A sum of squares for spinless fermions on a graph of six sites and nine bonds

The c are fermion operators, and n = c†c. There are N particles. Enclose the lowest eigenvalue E₀ of
  (a) H = −n₁n₂ − n₁n₃ − n₂n₃ − n₂n₄ − n₂n₅ − n₂n₆ − n₃n₄ − n₃n₅ − n₃n₆ − (2c†₁c₂ + 2c†₁c₃ + 2c†₂c₃ + 2c†₂c₄ + 2c†₂c₅ + 2c†₂c₆ + 2c†₃c₄ + 2c†₃c₅ + 2c†₃c₆ + h.c.); N = 2
  (b) H = 2n₁n₂ + 2n₁n₃ + 2n₂n₃ + 2n₂n₄ + 2n₂n₅ + 2n₂n₆ + 2n₃n₄ + 2n₃n₅ + 2n₃n₆ − (c†₁c₂ + c†₁c₃ + c†₂c₃ + c†₂c₄ + c†₂c₅ + c†₂c₆ + c†₃c₄ + c†₃c₅ + c†₃c₆ + h.c.); N = 3

Bounds are rounded outwards (lower ones down, upper ones up). Unless stated otherwise, percentages come from the rounded numbers as printed.

(a) The aim is to write the energy as a constant plus squares A†A, whose means cannot be negative. H is unchanged by complex conjugation and the site permutations (1 4 5 6), (1 4) and (2 3). Average the ground state over the group that these generate, and write ≃ between operators that then have equal means. Then H ≃ −32c†₁c₂ − 4c†₂c₃ − 8n₁n₂ − n₂n₃. Take
  A₁ = 3c₁ − 11c₂ + 9c₄ + 3c₆ − n₂c₃ − 5n₂c₄ + 4n₂c₅ + 8n₄c₂
    A₁†A₁ = 9n₁ + 121n₂ + 81n₄ + 9n₆ + n₂n₃ − 177n₂n₄ + 16n₂n₅ − (33c†₁c₂ − 27c†₁c₄ − 9c†₁c₆ + 99c†₂c₄ + 33c†₂c₆ − 27c†₄c₆ + 3n₂c†₁c₃ + 15n₂c†₁c₄ − 12n₂c†₁c₅ + 4n₂c†₃c₄ + 4n₂c†₃c₅ + 3n₂c†₃c₆ − 16n₂c†₄c₅ + 15n₂c†₄c₆ − 12n₂c†₅c₆ − 24n₄c†₁c₂ − 24n₄c†₂c₆ + h.c.) ≃ 99n₁ + 121n₂ − 330c†₁c₂ + 126c†₁c₄ − 161n₁n₂ + n₂n₃ + 96n₁c†₂c₄ − 28n₂c†₁c₃ + 20n₂c†₁c₄
  A₂ = 3c†₁ + 5c†₂ + 8c†₃ + 3c†₄ + 4c†₅ + 4c†₆ + n₃c†₂ + 2n₆c†₂
    A₂†A₂ = 139 − 9n₁ − 25n₂ − 53n₃ − 9n₄ − 16n₅ + 8n₆ − 11n₂n₃ − 24n₂n₆ + 4n₃n₆ − 4n₂n₃n₆ − (15c†₁c₂ + 24c†₁c₃ + 9c†₁c₄ + 12c†₁c₅ + 12c†₁c₆ + 48c†₂c₃ + 15c†₂c₄ + 20c†₂c₅ + 28c†₂c₆ + 24c†₃c₄ + 32c†₃c₅ + 32c†₃c₆ + 12c†₄c₅ + 12c†₄c₆ + 16c†₅c₆ + 3n₃c†₁c₂ + 3n₃c†₂c₄ + 4n₃c†₂c₅ + 4n₃c†₂c₆ + 6n₆c†₁c₂ + 16n₆c†₂c₃ + 6n₆c†₂c₄ + 8n₆c†₂c₅ + h.c.) ≃ 139 − 26n₁ − 78n₂ − 380c†₁c₂ − 146c†₁c₄ − 96c†₂c₃ − 20n₁n₂ − 11n₂n₃ − 32n₁c†₂c₃ − 40n₁c†₂c₄ − 28n₂c†₁c₃ − 4n₁n₂n₃
  A₃ = 5c†₃c₁ − 4c†₃c₂ + 2c†₃c₆ − 4n₃n₄
    A₃†A₃ = 25n₁ + 16n₂ + 4n₆ − 25n₁n₃ − 16n₂n₃ + 16n₃n₄ − 4n₃n₆ − (20c†₁c₂ − 10c†₁c₆ + 8c†₂c₆ − 20n₃c†₁c₂ + 10n₃c†₁c₆ − 8n₃c†₂c₆ + 20n₄c†₁c₃ − 16n₄c†₂c₃ + 8n₄c†₃c₆ + h.c.) ≃ 29n₁ + 16n₂ − 56c†₁c₂ + 20c†₁c₄ − 13n₁n₂ − 16n₂n₃ + 32n₁c†₂c₃ − 56n₁c†₂c₄ + 56n₂c†₁c₃ − 20n₂c†₁c₄
  (Σn − 2) ≃ −2 + 4n₁ + 2n₂, whose mean is 0
Let W = A₁†A₁ + A₂†A₂ + A₃†A₃ − 29(Σn − 2), and compare it with the energy term by term:
operator | coefficient in W | in 24H
c†₁c₂ | −330 − 380 − 56 = −766 | −768
c†₂c₃ | −96 | −96
n₁n₂ | −161 − 20 − 13 = −194 | −192
n₂n₃ | 1 − 11 − 16 = −26 | −24
n₁ | 99 − 26 + 29 − 29·4 = −14 | 0
c†₁c₄ | 126 − 146 + 20 = 0 | 0
n₂c†₁c₃ | −28 − 28 + 56 = 0 | 0
n₁c†₂c₄ | 96 − 40 − 56 = 0 | 0
n₂c†₁c₄ | 20 − 20 = 0 | 0
n₂ | 121 − 78 + 16 − 29·2 = 1 | 0
n₁c†₂c₃ | −32 + 32 = 0 | 0
n₁n₂n₃ | −4 | 0
1 | 139 − 29·(−2) = 197 | 0
So 24H ≃ W − 197 + 14n₁ − n₂ − 2c†₁c₂ + 2n₁n₂ + 2n₂n₃ + 4n₁n₂n₃. As ⟨W⟩ ≥ 0 and products of n's have means in [0, 1] and the other terms in [−½, ½], E₀ ≥ (−197 − 1 − 1)/24 = −199/24 ≥ −8.2917.

For an upper bound, take the state (unnormalized; a ket lists its sites' occupations, and its own creation operators stand in the order of those sites):
  3|110000⟩ + 3|101000⟩ + 2|100100⟩ + 2|100010⟩ + 2|100001⟩ + |010100⟩ + |010010⟩ + |010001⟩ + |001100⟩ + |001010⟩ + |001001⟩ on sites 1, 2, 3, 4, 5 and 6, with ⟨c†₁c₂⟩ = ⟨c†₁c₃⟩ = ⟨c†₂c₄⟩ = ⟨c†₂c₅⟩ = ⟨c†₂c₆⟩ = ⟨c†₃c₄⟩ = ⟨c†₃c₅⟩ = ⟨c†₃c₆⟩ = 1/6, ⟨c†₂c₃⟩ = 1/3, ⟨n₁n₂⟩ = ⟨n₁n₃⟩ = 1/4, ⟨n₂n₃⟩ = 0, ⟨n₂n₄⟩ = ⟨n₂n₅⟩ = ⟨n₂n₆⟩ = ⟨n₃n₄⟩ = ⟨n₃n₅⟩ = ⟨n₃n₆⟩ = 1/36
This gives −32·(1/6) − 4·(1/3) = −20/3 from the hopping and −2·(1/4) − 6·(1/36) = −2/3 from the interaction. So ⟨H⟩ = −22/3 ≤ −7.3333.

Hence −8.2917 ≤ E₀ ≤ −7.3333, a gap of 14% of the energy that the trial state gains by hopping (6.667). Numerically (uncertified) E₀ ≈ −7.3523, so the lower bound has 98% of the slack. Of the unrounded lower bound's slack in the ground state, in shares rounded to add up, the squares in turn hold 40%, 12%, 20%, and the leftover terms 28%.

(b) Average as before. Then H ≃ −16c†₁c₂ − 2c†₂c₃ + 16n₁n₂ + 2n₂n₃. Take
  A₁ = 3c†₁ + 5c†₂ + 7c†₃ + 3c†₄ + 2c†₅ + 3c†₆ − 2n₂c†₃ − 3n₂c†₅ − 2n₃c†₂ − 2n₃c†₅ − 4n₅c†₂ − 6n₅c†₃
    A₁†A₁ = 105 − 9n₁ − 52n₂ − 69n₃ − 9n₄ − 76n₅ − 9n₆ + 52n₂n₃ + 51n₂n₅ + 68n₃n₅ − 52n₂n₃n₅ − (15c†₁c₂ + 21c†₁c₃ + 9c†₁c₄ + 6c†₁c₅ + 9c†₁c₆ + 15c†₂c₃ + 15c†₂c₄ − c†₂c₅ + 15c†₂c₆ + 21c†₃c₄ + 21c†₃c₆ + 6c†₄c₅ + 9c†₄c₆ + 6c†₅c₆ − 6n₂c†₁c₃ − 9n₂c†₁c₅ − 6n₂c†₃c₄ + 3n₂c†₃c₅ − 6n₂c†₃c₆ − 9n₂c†₄c₅ − 9n₂c†₅c₆ − 6n₃c†₁c₂ − 6n₃c†₁c₅ − 6n₃c†₂c₄ + 4n₃c†₂c₅ − 6n₃c†₂c₆ − 6n₃c†₄c₅ − 6n₃c†₅c₆ − 12n₅c†₁c₂ − 18n₅c†₁c₃ − 14n₅c†₂c₃ − 12n₅c†₂c₄ − 12n₅c†₂c₆ − 18n₅c†₃c₄ − 18n₅c†₃c₆ + h.c.) ≃ 105 − 103n₁ − 121n₂ − 214c†₁c₂ − 90c†₁c₄ − 30c†₂c₃ + 119n₁n₂ + 52n₂n₃ + 28n₁c†₂c₃ + 180n₁c†₂c₄ + 58n₂c†₁c₃ + 90n₂c†₁c₄ − 52n₁n₂n₃
  A₂ = 9n₃ − 3c†₃c₁ − c†₃c₂ − 2c†₃c₄ − 3c†₃c₅ − 3c†₃c₆ − 2c†₄c₂ − 2n₂n₃ + 10n₃n₄
    A₂†A₂ = 9n₁ + 5n₂ + 81n₃ + 4n₄ + 9n₅ + 9n₆ − 9n₁n₃ − 33n₂n₃ − 4n₂n₄ + 276n₃n₄ − 9n₃n₅ − 9n₃n₆ − 40n₂n₃n₄ + (3c†₁c₂ − 27c†₁c₃ + 6c†₁c₄ + 9c†₁c₅ + 9c†₁c₆ − 9c†₂c₃ + 2c†₂c₄ + 3c†₂c₅ + 3c†₂c₆ − 18c†₃c₄ − 27c†₃c₅ − 27c†₃c₆ + 6c†₄c₅ + 6c†₄c₆ + 9c†₅c₆ + 6n₂c†₁c₃ + 2n₂c†₃c₄ + 6n₂c†₃c₅ + 6n₂c†₃c₆ − 3n₃c†₁c₂ − 6n₃c†₁c₄ − 9n₃c†₁c₅ − 9n₃c†₁c₆ − 40n₃c†₂c₄ − 3n₃c†₂c₅ − 3n₃c†₂c₆ − 6n₃c†₄c₅ − 6n₃c†₄c₆ − 9n₃c†₅c₆ − 30n₄c†₁c₃ − 10n₄c†₂c₃ − 30n₄c†₃c₅ − 30n₄c†₃c₆ − 6c†₁c†₄c₃c₂ + 6c†₂c†₃c₅c₄ + 6c†₂c†₃c₆c₄ + h.c.) ≃ 31n₁ + 86n₂ − 176c†₁c₂ + 90c†₁c₄ − 18c†₂c₃ + 245n₁n₂ − 33n₂n₃ − 20n₁c†₂c₃ − 180n₁c†₂c₄ − 58n₂c†₁c₃ − 90n₂c†₁c₄ − 40n₁n₂n₃
  (Σn − 3) ≃ −3 + 4n₁ + 2n₂, whose mean is 0
Let W = A₁†A₁ + A₂†A₂ + 18(Σn − 3):
operator | in W | in 24H
c†₁c₂ | −214 − 176 = −390 | −384
c†₂c₃ | −30 − 18 = −48 | −48
n₁n₂ | 119 + 245 = 364 | 384
n₂n₃ | 52 − 33 = 19 | 48
n₁ | −103 + 31 + 18·4 = 0 | 0
c†₁c₄ | −90 + 90 = 0 | 0
n₂c†₁c₃ | 58 − 58 = 0 | 0
n₁c†₂c₄ | 180 − 180 = 0 | 0
n₂c†₁c₄ | 90 − 90 = 0 | 0
n₂ | −121 + 86 + 18·2 = 1 | 0
n₁n₂n₃ | −52 − 40 = −92 | 0
n₁c†₂c₃ | 28 − 20 = 8 | 0
1 | 105 + 18·(−3) = 51 | 0
So 24H ≃ W − 51 − n₂ + 6c†₁c₂ + 20n₁n₂ + 29n₂n₃ − 8n₁c†₂c₃ + 92n₁n₂n₃. Thus E₀ ≥ (−51 − 1 − 3 − 4)/24 = −59/24 ≥ −2.4584.

For an upper bound, fill the orthogonal orbitals (−2, 0, 0, 4, 1, −3), (−1, 0, 0, −1, 2, 0) and (1, 1, 1, 1, 1, 1). Then γᵢⱼ = ⟨c†ᵢcⱼ⟩ is the sum of vᵢvⱼ/|v|² over the orbitals v, so γ₁₁ = γ₆₆ = 7/15, γ₂₂ = γ₃₃ = γ₁₂ = γ₁₃ = γ₂₃ = γ₂₄ = γ₂₅ = γ₂₆ = γ₃₄ = γ₃₅ = γ₃₆ = 1/6, γ₄₄ = γ₅₅ = 13/15. By Wick's theorem, ⟨nᵢnⱼ⟩ = γᵢᵢγⱼⱼ − γᵢⱼ², so ⟨n₁n₂⟩ = ⟨n₁n₃⟩ = ⟨n₂n₆⟩ = ⟨n₃n₆⟩ = 1/20, ⟨n₂n₃⟩ = 0, ⟨n₂n₄⟩ = ⟨n₂n₅⟩ = ⟨n₃n₄⟩ = ⟨n₃n₅⟩ = 7/60. This gives −18·(1/6) = −3 from the hopping and 8·(1/20) + 8·(7/60) = 4/3 from the interaction. So ⟨H⟩ = −5/3 ≤ −1.6666.

Hence −2.4584 ≤ E₀ ≤ −1.6666, a gap of 26% of the energy that the trial state gains by hopping (3). Numerically E₀ ≈ −1.7016, so the lower bound has 96% of the slack. The squares hold 34%, 13%, and the leftover terms 53%.